Extinction rate of a population with infection and pair annihilation

Each site of an infinite chain is empty (0) or holds a particle (1). Strings of adjacent sites change as follows:
1 → 0 at rate 1
10 → 11 and 01 → 11 at rate 1 each
11 → 00 at rate 0.5
Bound the gap α above the empty state: the supremum of the rates at which the mean particle number decays exponentially from every finite start.

Bounds are rounded outwards (lower ones down, upper ones up). The percentage width comes from the printed bounds.

Let [w] count the occurrences of a pattern w, with * for any site, and let a prime denote the expected rate of change. Empty sites can be eliminated, as in [10] = [1] − [11]. Then
[1]′ = [1] − 3[11]
[11]′ = 2[1] − 4.5[11] + 2[1*1] − 3[111]
[1*1]′ = 2[11] − 2[1*1] − 3[111] + 2[1**1] − 1.5[1*11] − 1.5[11*1]
[111]′ = 2[11] + 2[1*1] − 8[111] + [1*11] + [11*1] − 3[1111]

Lower bounds. These equations need not close. It is enough to find a combination F, at least a multiple of the particle number, with F′ ≤ −γF in every finite configuration; then α ≥ γ.
- F = [1] has F′ = [1] − 3[11]. On the configurations 1, 11, 101, 111, 1001, 1011, 1101, 1111, −F′/F is −1.00, 0.50, −1.00, 1.00, −1.00, 0, 0, 1.25. In general −F′ + F = 3[11] ≥ 0, which does not show decay.
- F = 20[1] − 11[11] = 9[1] + 11[01] has F′ = −2[1] − 10.5[11] − 22[1*1] + 33[111]. On the configurations 1, 11, 101, 111, 1001, 1011, 1101, 1111, −F′/F is 0.10, 0.50, 0.65, 0.42, 0.10, 0.79, 0.79, 0.37. In general −F′ − 0.1F = 0.6[11] + 11[011] + 22[101] ≥ 0, so α ≥ 0.1.
- F = 50[1] − 34[11] − 11[1*1] + 15[111] = 20[1] + 15[01] + 11[001] + 4[010] has F′ = −18[1] + 11[11] − 16[1*1] + 15[111] − 22[1**1] + 31.5[1*11] + 31.5[11*1] − 45[1111]. On the configurations 1, 11, 101, 111, 1001, 1011, 1101, 1111, −F′/F is 0.36, 0.38, 0.58, 0.38, 0.58, 0.47, 0.47, 0.42. In general −F′ − 0.36F = 1.02[11] + 0.96[101] + 9.5[0101] + 0.22[0110] + 22[1001] + 9.5[1010] + 3.78[1111] ≥ 0, so α ≥ 0.36.

Upper bounds. Ending the process once its particles span more than 3 sites only speeds the decay. The shapes 1, 11, 101, 111 then have the generator G = [[−3,2,0,0], [2,−4.5,0,2], [2,0,−6,2], [1,2,1,−6]]. The vector f = (46, 46, 32, 34) has −Gf = (46, 47, 32, 34) ≤ 1.03f, so α ≤ 1.03. Widths 2, 4, 6, 9, 12 with f optimized give 1.62, 0.747, 0.540, 0.453, 0.4300 (the last in 4 s).

An F with F′ ≥ −γF likewise gives α ≤ γ. Linear programs over the patterns up to each length, verified in integers, give:
length | α ≥ | α ≤ | seconds
1 | fails (≈ −1.0) | 2.00 | 0.2
2 | 0.113 | 1.00 | 0.2
3 | 0.375 | 0.685 | 0.2
4 | 0.409 | 0.551 | 0.2
5 | 0.418 | 0.493 | 0.3
6 | 0.4205 | 0.464 | 0.4
8 | 0.4214 | 0.438 | 6

So 0.4214 ≤ α ≤ 0.4300, a width of 2.0% of the upper bound. Of the lengths tried, 2 is the first to prove exponential extinction.